BC¹⁰⁺ at a bond length of 0.5, 4fδ state: a lower bound for an excited state, by cutting at its nodes

An electron moves around two fixed nuclei on the z axis: A, of charge 6, at z = −0.25, and B, of charge 5, at z = 0.25. Its distances are a from A and b from B. In atomic units, without the constant Coulomb energy between A and B,
  H = −∇²/2 + V, with V = −6/a − 5/b.
Use the prolate spheroidal coordinates λ = 2(a + b) and μ = 2(a − b), and let p = λ² − μ², so that λ ≥ 1, −1 ≤ μ ≤ 1 and V = 4μ/p − 44λ/p. The eigenfunctions with angular momentum 2 about the axis can be taken to be (x + iy)² times a function of λ times a function of μ. E is the energy of the one with no nodes in λ and one node in μ, named here by its united-atom limit. Numerically, E ≈ −3.77740 (computed). The task is to prove E ≥ −3.785 without a basis set.

With the factor (x + iy)² taken out, 0.125p(H + 3.785) acts as the sum of
  L = −(λ² − 1)∂²/∂λ² − 6λ∂/∂λ + 0.473125λ² − 5.5λ and
  M = −(1 − μ²)∂²/∂μ² + 6μ∂/∂μ + 0.5μ − 0.473125μ².
Let F be L's eigenvalue with no nodes, and G be M's with one node. If −3.785 is replaced by a higher energy, F + G falls, because p > 0, and it vanishes at E. So the claim is that F + G ≥ 0. Numerically F ≈ −5.8131 and G ≈ 5.8419, so the two lower bounds can afford to lose 0.0288 between them.

To bound an eigenvalue with n nodes, cut the range at any n points. Vanishing there is n conditions, so by the min–max principle the eigenvalue is at least the lowest of the pieces' own lowest eigenvalues, for functions that vanish at the cuts. Nothing is lost if the cuts are at the true nodes. By Barta's inequality, a piece's lowest eigenvalue is at least the infimum of w = Lφ/φ, or Mφ/φ, for any smooth φ that is positive inside it. Take φ to be exp(−S) times a factor that vanishes at the cuts, with separate coefficients in S on each piece. Each round works on one variable, and first tries moving its cuts, if any are free to move. If there are none, or that wins back too little of the loss, it adds a term instead. The terms to try are drawn at random from a short list, with some constants sized from the computed mean of λ. They are judged by the total over the pieces, since moving the cuts can share out a gain. Optimized values are only computed. The losses come from the printed numbers, as does the final percentage, which is rounded up.

λ needs no cut.
On λ ≥ 1, with φ = exp(−αλ),
  w = −α²(λ² − 1) + (6α − 5.5)λ + 0.473125λ².
The best choice is α ≈ 0.523, for which inf w ≈ −6.71.

First cut μ at the node of the united atom's spherical harmonic, μ = 0.
On −1 ≤ μ ≤ 0, with φ = −μ exp(−αμ),
  w = 2α(1 − μ²)/μ + 6 − α²(1 − μ²) + (0.5 − 6α)μ − 0.473125μ².
The best choice is α ≈ 0.000, for which inf w ≈ 5.03.
On 0 ≤ μ ≤ 1, with φ = μ exp(−αμ),
  w = 2α(1 − μ²)/μ + 6 − α²(1 − μ²) + (0.5 − 6α)μ − 0.473125μ².
The best choice is α ≈ 0.0002, for which inf w ≈ 6.03.

Round 1. The bounds lose 0.90 on F and 0.81 on G, so work on F. The best S is about 0.52λ, for which w is −2.48, −5.27, −6.54, 14.09 and 153.70 at λ = 1.3, 3.2, 6.8, 16 and 34. Try another term in S:
  term | inf w
  1/(5 + λ) | −5.891
  ln(λ) | −5.926
  λ³ | not tried, as it would send w to −∞ for large λ
  1/(1 + λ) | −6.092
  1/λ | −6.459
Keep 1/(5 + λ), so that S = αλ + β/(5 + λ).

Round 2. The bounds lose 0.078 on F and 0.81 on G, so work on G. The lowest piece is −1 ≤ μ ≤ 0. A piece's level rises as it shrinks, so adjust the cut numerically, towards equal bounds. Rounded, the new cut is at μ = −0.02, and inf w on the pieces is 5.51 and 5.55.

Round 3. The bounds lose 0.078 on F and 0.33 on G, so work on G. An attempt to move the cut gains little. The piece whose bound is furthest below its own computed level is −1 ≤ μ ≤ −0.02, where the best S is about 0.06μ, for which w is 5.51, 5.75, 5.87, 5.95 and 5.99 at μ = −1, −0.7, −0.5, −0.3 and −0.1. Try another term in S:
  term | inf w on each piece
  1/(2 + μ) | 5.8007, 5.8438
  μ⁴ | 5.7682, 5.8015
  ln(1 + μ²) | 5.7842, 5.8153
  1/(2 − μ) | 5.8136, 5.8364
Keep 1/(2 − μ), which has the highest total, so that S = αμ + β/(2 − μ).

Round 4. The bounds lose 0.078 on F and 0.028 on G, so work on F. The best S is about 0.66239λ + 16.1/(5 + λ), for which w is −4.304, −5.748, −5.853, −5.799 and 2.826 at λ = 1.3, 3.2, 6.8, 16 and 34. Try another term in S:
  term | inf w
  ln(5 + λ) | −5.8511
  λ³ | not tried, as it would send w to −∞ for large λ
  ln(1 + λ) | −5.8878
  λ² | not tried, as it would send w to −∞ for large λ
  ln(λ) | −5.8195
Keep ln(λ), so that S = αλ + β/(5 + λ) + γ ln(λ).

Round 5. The bounds lose 0.0064 on F and 0.028 on G, so work on G. The lowest piece is −1 ≤ μ ≤ −0.02. A piece's level rises as it shrinks, so adjust the cut numerically, towards equal bounds. Rounded, the new cut is at μ = −0.0208, and inf w on the pieces is 5.8241 and 5.8249.

The bounds are now about −5.8195 and 5.8241, whose sum is safely positive. So it is enough to prove F ≥ −5.822 and G ≥ 5.822. On each piece, try subsets of the terms, and keep the fewest that leave room for rounding. Round their coefficients one at a time, optimizing the rest again. With these rounded coefficients, each piece's inequality is one for a polynomial on an interval, and is proved by Bernstein subdivision:
  λ ≥ 1: φ = exp(−S) with S = 0.678λ + 4.3/(5 + λ) − 0.69 ln(λ) gives w ≥ −5.822
  −1 ≤ μ ≤ −0.0208: φ = (−0.0208 − μ) exp(−S) with S = 0.167μ − 0.5/(2 − μ) gives w ≥ 5.822
  −0.0208 ≤ μ ≤ 1: φ = (0.0208 + μ) exp(−S) with S = 0.092μ − 0.12/(2 − μ) gives w ≥ 5.822
Hence F + G ≥ 0, and E ≥ −3.785, which is within 0.21% of the computed E.